A moment bootstrap for the Hubbard model with correlated hopping on the square lattice of coupled ladders at n = 1

Spin-½ electrons move on an infinite two-dimensional lattice with sites A and B in each cell. Each cell's bonds, with the far end's cell offset in brackets, are of three types:
  α (in ladders): A–B, with t = 1, κ = −0.5
  β (in ladders): A–A(0,1), B–B(0,1), with t = 1, κ = −0.5
  γ (between ladders): B–A(1,0), with t = 0.5, κ = −0.25
Each site has four bonds.

  H = Σ_bonds [−t T_ij + κ(X_ij + X_ji)] + Σ_sites U d_i,

with T_ij = Σ_σ (c†_iσ c_jσ + h.c.), n_i = n_i↑ + n_i↓, d_i = n_i↑ n_i↓ and X_ij = Σ_σ (c†_iσ c_jσ + h.c.) n_i,−σ. Here U = 6. There is n = 1 electron per site, and e is the ground-state energy per site. Which families of operators raise the lower bound on e most?

Bounds on e are rounded outwards (lower ones down, upper ones up). Gaps and percentages come from the rounded bounds.

For any operators O_a, the matrix ⟨O_a† O_b⟩ is positive semidefinite. The expectation values (moments) of a ground state averaged over the symmetries of H obey this. So the least energy of all symmetric moments that do, and that have the given density, is a lower bound, which a sum of squares certifies. Sites are named by position, so B10 is site B of cell (1,0). The equation of motion
  [c↑(A11), H] = −0.5 c↑(B01) − 0.25 n↓(B01) c↑(B01) − [c↑(A10) + c↑(B11) + c↑(A12)] − 0.5 n↓(A10) c↑(A10) + 6 n↓(A11) c↑(A11) − 0.5 n↓(B11) c↑(B11) − 0.5 n↓(A12) c↑(A12) − 0.25 c†↓(B01) c↓(A11) c↑(A11) − 0.125 n(A11) c↑(B01) + 0.25(S(A11)·σ c(B01))↑ − 0.5 [c†↓(A10) + c†↓(B11) + c†↓(A12)] c↓(A11) c↑(A11) − 0.25 n(A11) [c↑(A10) + c↑(B11) + c↑(A12)] + 0.5(S(A11)·σ [c(A10) + c(B11) + c(A12)])↑
suggests which O to try, with S_i the spin at i and σ the Pauli matrices.

Positive density matrices on single bonds, kept throughout, give e ≥ −3.9601. At that optimum the amplitudes g = ⟨c†_i↑ c_j↑⟩ around a site have Σg² = 4 × 0.481² ≈ 0.925, above Pauli's limit ⟨n↑⟩(1 − ⟨n↑⟩) = 0.500 × 0.500 ≈ 0.250. Operators are taken from windows: those of radius 0 to 4, counted in bonds, around the site A00 hold 1, 5, 13, 25 and 41 sites. Taking as O every c_i and c†_i in the largest window gives −2.0921. That optimum has Σg² = 0.202² + 2 × 0.241² + 0.138² ≈ 0.176. The site is empty, spin up, spin down or doubly occupied with probabilities 0.031, 0.469, 0.469 and 0.031, for which Cauchy–Schwarz allows 0.469(√0.031 + √0.031)² ≈ 0.058, so no state has these moments. Adding b_iσ = (2n_i,−σ − 1)c_iσ gives −1.4177. With windows of radius 0, 1, 2, 3 and 4 this bound is −3.9601, −1.7211, −1.4912, −1.4349 and −1.4177.

Upper bounds come from trial states. Uncorrelated sites, filled at random so as to minimize just the on-site terms, have energy 0. A Hartree–Fock state in a doubled cell (local spins up to 0.36, hardly any net spin) gives e ≤ −1.0099. Separate strips holding 7/8 of the bonds, in matrix-product states of bond dimension 120, give e ≤ −1.0441. A gap is the distance from a lower bound to −1.0441, relative to the energy 1.0441 gained over the uncorrelated sites.

Each round now tries every remaining family and keeps the best. One-site operators fill the window of radius 2, and the others that of radius 1, which has 4 bonds. Here a pair i, j is a bond; a triple i, j, k is any three connected sites; l is two bonds from i; ñ_i = n_i − 1. Adjoints and all spin components are included. The 3-site ρ is the density matrix of the sites A00 B00 A01, A00 A01 A02, B00 B01 A10 and A00 B00 A10. A ground state also has ⟨[H, O]⟩ = 0, which is tried for number-conserving O of low degree whose equation needs no new moments. Trials above a size limit were skipped. Each entry is the rise of the rounded lower bound, in percent of the distance 0.3736 from −1.4177 to the upper bound, and 0 stands for anything under 0.05.
family | new moments at first | round 1 | round 2 | round 3 | round 4 | round 5
{n_i, n_i², S_i, c†_i c_j} | 138 | 0 | 0 | 0 | 0 | 0
{c_i c_i, c_i c_j} | 43 | 0 | 0 | 0 | 0 | 0
ñ_i c_j | 224 | 11.8 | 1.4 | 1.1 | 0.7 | 0.7
S_i c_j | 224 | 37.8 | kept | kept | kept | kept
c†_i c_j c_j | 221 | 1.7 | 0.1 | 0.1 | 0.2 | 0.3
S_i S_j | 8 | 0 | 0 | 0 | 0 | 0
ñ_i ñ_j | 8 | 0 | 0 | 0 | 0 | 0
{c†_i b_j, b†_i b_j} | 56 | 0 | 0 | 0 | 0 | 0
S_i b_j | 224 | 11.5 | 1.3 | 2.3 | kept | kept
c_i c_j c_k | 88 | 0 | 0 | 0 | 0 | 0
ñ_i c_l | 372 | 1.3 | 0 | 0.4 | 0.5 | not tried
S_i c_l | 378 | 12.2 | 4.1 | kept | kept | kept
3-site ρ | 267 | 0.9 | 1.4 | 0.3 | 1.7 | kept
⟨[H, O]⟩ = 0 | 0 | no equations | no equations | no equations | no equations | 0
Once S_i b_j is in, the gain from 3-site ρ grows from 0.3% to 1.7%. Most of what ñ_i c_j offered in round 1 is also supplied by S_i c_j. Most of what S_i b_j offered in round 1 is also supplied by S_i c_j.

In the ladder each row adds to those above it. The last columns are some uncertified means at one optimum. Sums and limits use their unrounded values.
added | moments | largest matrix | seconds for this solve alone | lower bound | gap | d_i | T_ij on α | T_ij on β | X_ij on β | T_ij on γ | Σg² | its Cauchy–Schwarz limit
bonds only | 26 | 4 | <0.1 | −3.9601 | 279% | 0.181 | 1.923 | 1.923 | 0.962 | 1.923 | 0.925 | 0.231
c_i | 87 | 41 | <0.1 | −2.0921 | 100% | 0.031 | 0.807 | 0.964 | 0.482 | 0.553 | 0.176 | 0.058
b_i | 225 | 82 | 0.3 | −1.4177 | 36% | 0.104 | 0.683 | 0.823 | 0.495 | 0.385 | 0.123 | 0.164
S_i c_j | 449 | 90 | 0.4 | −1.2763 | 22% | 0.112 | 0.657 | 0.861 | 0.441 | 0.390 | 0.129 | 0.174
S_i c_l | 836 | 102 | 0.9 | −1.2610 | 21% | 0.114 | 0.644 | 0.866 | 0.442 | 0.382 | 0.129 | 0.175
S_i b_j | 1081 | 110 | 1 | −1.2523 | 20% | 0.114 | 0.642 | 0.867 | 0.440 | 0.381 | 0.129 | 0.176
3-site ρ | 1245 | 110 | 3 | −1.2461 | 19% | 0.116 | 0.651 | 0.866 | 0.438 | 0.379 | 0.129 | 0.178
ñ_i c_j | 1444 | 118 | 4 | −1.2435 | 19% | 0.116 | 0.652 | 0.865 | 0.435 | 0.378 | 0.129 | 0.178
all the others at once | 2264 | 138 | 10 | −1.2391 | 19% | 0.119 | 0.652 | 0.873 | 0.439 | 0.381 | 0.131 | 0.181
A spin with four neighbours has Σ_j S_i·S_j ≥ −1.5. In the row 'b_i', a site holds a spin with probability 0.793, which allows −1.190, yet the sum is −1.588. The later rows respect this to 0.01.

From the bound −1.2435 after round 5, leaving out c_i costs 0.3754; b_i costs 0.2349; S_i c_j costs 0.0626; S_i c_l costs 0.0174; S_i b_j costs 0.0124; 3-site ρ costs 0.0061; ñ_i c_j costs 0.0026.

The gap 0.1950 of the best bound splits among the terms of H by the difference of their uncertified means:
term | coefficient per site | mean in the bound | in the best trial state | part of the gap
d_i | 6 | 0.11868 | 0.10341 | −0.0916
T_ij on α bonds | −0.5 | 0.65245 | 0.67182 | −0.0097
X_ij on α bonds | −0.5 | 0.33614 | 0.33724 | −0.0006
T_ij on β bonds | −1 | 0.87267 | 0.73201 | 0.1407
X_ij on β bonds | −1 | 0.43894 | 0.36618 | 0.0728
T_ij on γ bonds | −0.25 | 0.38082 | 0.16447 | 0.0541
X_ij on γ bonds | −0.25 | 0.20005 | 0.08314 | 0.0292
These approximate parts add up to 0.1949.

Result: −1.2391 ≤ e ≤ −1.0441, a gap of 19%. The best mean-field energy found, −1.0099, is too high by 0.0342 to 0.2292.